Handy–Bessis bounds for the well x⁶ − 2x² + 5x

A particle on the whole line has H = p² + V, with V = x⁶ − 2x² + 5x and ħ = 2m = 1. Bound the lowest level, E₀.

Bounds, including derived ones, are rounded outwards (lower ones down, upper ones up). Widths come from the printed numbers.

The lowest state has no node, so μₜ = ∫xᵗψ dx are the moments of a positive measure. For a test function h, (H − E)h = R with
  R = −h″ + (x⁶ − 2x² + 5x − E)h.
At E = E₀, ∫Rψ dx = 0. Taking h = xᵗ gives
  μₜ₊₆ − 2μₜ₊₂ + 5μₜ₊₁ − Eμₜ − t(t − 1)μₜ₋₂ = 0
With μ₀ = 1, in terms of E, μ₁, μ₂, μ₃, μ₄ and μ₅,
  μ₆ = E − 5μ₁ + 2μ₂
  μ₇ = Eμ₁ − 5μ₂ + 2μ₃
  μ₈ = 2 + Eμ₂ − 5μ₃ + 2μ₄
  μ₉ = 6μ₁ + Eμ₃ − 5μ₄ + 2μ₅

Their Hankel matrix must be positive. For instance,
  μ₄μ₆ − μ₅² = Eμ₄ − 5μ₁μ₄ + 2μ₂μ₄ − μ₅² ≥ 0
  μ₆μ₈ − μ₇² = 2E − 10μ₁ + 4μ₂ + E²μ₂ − 5Eμ₃ + 2Eμ₄ − E²μ₁² + 5Eμ₁μ₂ + 25μ₁μ₃ − 4Eμ₁μ₃ − 10μ₁μ₄ − 25μ₂² + 2Eμ₂² + 10μ₂μ₃ + 4μ₂μ₄ − 4μ₃² ≥ 0
Where that fails, some h has R > 0, which the integral above forbids at E₀. At E = −3.6,
  h = x⁶ − 4x⁴ + 10x³ + 17x² − 3x + 11
  h″ = 30x⁴ − 48x² + 60x + 34
  R = x¹² − 4x¹⁰ + 10x⁹ + 15x⁸ + 2x⁷ + 22.6x⁶ − 40x⁵ − 28.4x⁴ + 127x³ + 72.2x² − 15.8x + 5.6
R is positive, with minimum 0.63 at x ≈ −1.03. As h > 0 too, the local energy E + R/h exceeds E, and E₀ > −3.6 (Barta).
At E = −1.5,
  h = x⁸ + 2x⁷ − 5x⁶ − 6x⁵ + 14x⁴ + 2x³ − 9x² + 18.4x − 5
  h″ = 56x⁶ + 84x⁵ − 150x⁴ − 120x³ + 168x² + 12x − 18
  R = x¹⁴ + 2x¹³ − 5x¹² − 6x¹¹ + 12x¹⁰ + 3x⁹ + 12.5x⁸ + 8.4x⁷ − 126.5x⁶ − 27x⁵ + 199x⁴ + 41.2x³ − 79.5x² − 9.4x + 10.5
R is positive, with minimum 0.59 at x ≈ 0.458. Here h changes sign at x ≈ −1.85 and 0.310. Kept only where h < 0, so that hR < 0, the test function is a trial state of energy below E, so E₀ < −1.5.
The table has the best bounds found as more moments are used, each with an exactly checked h. Diagonalization guides the search for E. The interval's width is relative to the first excitation energy, E₁ − E₀ ≈ 5.31.

moments up to | matrix size | E₀ | width | seconds
x⁶ | 4 | ≥ −6.2 | — | 0.02
x⁸ | 5 | ≥ −6.2 | — | 0.03
x¹⁰ | 6 | ≥ −4.3 | — | 0.03
x¹² | 7 | [−3.2, 1.2] | 0.83 | 0.04
x¹⁴ | 8 | [−3.2, −1.6] | 0.30 | 0.05
x¹⁶ | 9 | [−2.60, −1.84] | 0.14 | 0.04
x²⁰ | 11 | [−2.35, −2.215] | 0.025 | 0.05
x²⁴ | 13 | [−2.264, −2.240] | 0.0045 | 0.08
x²⁸ | 15 | [−2.2591, −2.2554] | 7.0×10⁻⁴ | 0.1
x³² | 17 | [−2.25759, −2.25703] | 1.1×10⁻⁴ | 0.2
x⁴⁰ | 21 | [−2.257207, −2.257194] | 2.4×10⁻⁶ | 0.4

Any positive factor may multiply both the measure and the test function, which changes the recursion. With moments up to x²⁰, and factors scaled to the diagonalized state's size:

factor | E₀ | width
exp(−0.1x²) | [−2.33, −2.212] | 0.022
exp(−0.3x²) | [−2.290, −2.20] | 0.017
exp(−0.8x²) | [−2.280, −2.232] | 0.0090
exp(−0.05x⁴) | [−2.281, −2.238] | 0.0081
exp(−0.1x⁴) | [−2.2611, −2.250] | 0.0021
exp(−0.3x⁴) | ≤ −2.2527 | —

With the factor exp(−0.1x⁴),
  R = −h″ + 0.8x³h′ + (0.84x⁶ − 0.8x² + 5x − E)h
  0.84μₜ₊₆ + 0.8(t − 1)μₜ₊₂ + 5μₜ₊₁ − Eμₜ − t(t − 1)μₜ₋₂ = 0
At E = −2.6,
  h = x⁶ + x⁵ − 4x⁴ + 5.6x² − 5x + 5
  h′ = 6x⁵ + 5x⁴ − 16x³ + 11.2x − 5
  h″ = 30x⁴ + 20x³ − 48x² + 11.2
  R = 0.84x¹² + 0.84x¹¹ − 3.36x¹⁰ + 8.704x⁸ + 4x⁷ + 2.2x⁶ − 17.4x⁵ − 35.92x⁴ + 8x³ + 33.56x² + 12x + 1.8
R is positive, with minimum 0.25 at x ≈ −1.07. Also h > 0, so E₀ > −2.6.
At E = −2,
  h = x⁸ + 3x⁷ − 4x⁶ − 10x⁵ + 15x⁴ + 2x³ − 18x² + 35x − 15
  h′ = 8x⁷ + 21x⁶ − 24x⁵ − 50x⁴ + 60x³ + 6x² − 36x + 35
  h″ = 56x⁶ + 126x⁵ − 120x⁴ − 200x³ + 180x² + 12x − 36
  R = 0.84x¹⁴ + 2.52x¹³ − 3.36x¹² − 8.4x¹¹ + 18.2x¹⁰ + 21.08x⁹ − 14.12x⁸ − 16.6x⁷ − 90.6x⁶ − 67.8x⁵ + 145.6x⁴ + 114x³ − 29x² − 17x + 6
R is positive, with minimum 0.60 at x ≈ −0.694. Here h changes sign at x ≈ −1.95 and 0.552, so E₀ < −2.

moments up to | E₀ with this factor | width | seconds
x⁶ | ≥ −5.1 | — | 0.02
x⁸ | [−4.7, 4.9] | 1.8 | 0.04
x¹⁰ | [−3.8, −0.6] | 0.60 | 0.03
x¹² | [−2.49, −1.1] | 0.26 | 0.04
x¹⁴ | [−2.43, −2.08] | 0.066 | 0.05
x¹⁶ | [−2.34, −2.233] | 0.020 | 0.06
x²⁰ | [−2.2611, −2.250] | 0.0021 | 0.08
x²⁴ | [−2.25754, −2.2566] | 1.8×10⁻⁴ | 0.1
x²⁸ | [−2.257249, −2.257183] | 1.2×10⁻⁵ | 0.1
x³² | [−2.2572010, −2.2571956] | 1.0×10⁻⁶ | 0.2
x⁴⁰ | [−2.25720007, −2.25720003] | 7.5×10⁻⁹ | 0.4

Perturbation theory about the oscillator 2.56x², whose lowest state is exp(−0.8x²), multiplies that state by 1 + h₁ + h₂ + …, with
  h₁ = (−192000x + 59427x² − 15000x⁴ − 6400x⁶)/122880
Its partial sums, of the terms as rounded, compare with the best bounds on E₀ as follows.

order | energy term | sum | (sum − nearer bound)/(E₁ − E₀)
0 and 1 | 12959/20480 ≈ 0.6328 | 0.6328 | 0.54
2 | ≈ −2.8701 | −2.2373 | 0.0037
3 | ≈ 2.5404 | 0.3031 | 0.48
4 | ≈ −50.7376 | −50.4345 | −9.1
5 | ≈ 1083.0485 | 1032.6140 | 190

Let E* be the lowest level for V = x⁶ − x² + 5x. With test functions exp(−0.1x⁴) h,
  R = −h″ + 0.8x³h′ + (0.84x⁶ + 0.2x² + 5x − E)h
  0.84μₜ₊₆ + 0.2(4t + 1)μₜ₊₂ + 5μₜ₊₁ − Eμₜ − t(t − 1)μₜ₋₂ = 0
  μ₆ = (25E − 125μ₁ − 5μ₂)/21
  μ₇ = (25Eμ₁ − 125μ₂ − 25μ₃)/21
  μ₈ = (50 + 25Eμ₂ − 125μ₃ − 45μ₄)/21
At E = −1.7,
  h = x⁶ − 5x⁴ + 4x³ + 6.4x² − 11x + 8
  h′ = 6x⁵ − 20x³ + 12x² + 12.8x − 11
  h″ = 30x⁴ − 60x² + 24x + 12.8
  R = 0.84x¹² − 4.2x¹⁰ + 3.36x⁹ + 10.376x⁸ − 4.24x⁷ − 8.58x⁶ − 14.6x⁵ − 6.98x⁴ + 27.8x³ + 17.48x² − 2.7x + 0.8
R is positive, with minimum 0.098 at x ≈ −1.02. Also h > 0, so E* > −1.7.
At E = 0,
  h = x⁶ + 10x⁵ + 30x⁴ − 100x³ − 10x² + 220x − 140
  h′ = 6x⁵ + 50x⁴ + 120x³ − 300x² − 20x + 220
  h″ = 30x⁴ + 200x³ + 360x² − 600x − 20
  R = 0.84x¹² + 8.4x¹¹ + 25.2x¹⁰ − 84x⁹ − 3.4x⁸ + 231.8x⁷ + 34.4x⁶ − 110x⁵ − 548x⁴ − 30x³ + 712x² − 100x + 20
R is positive, with minimum 16 at x ≈ 0.0711. Here h changes sign at x ≈ −1.60 and 0.863, so E* < 0.
Moments up to x⁴⁰ put E* in [−1.47461132, −1.47461129], and E* − E₀ in [0.78258871, 0.78258878].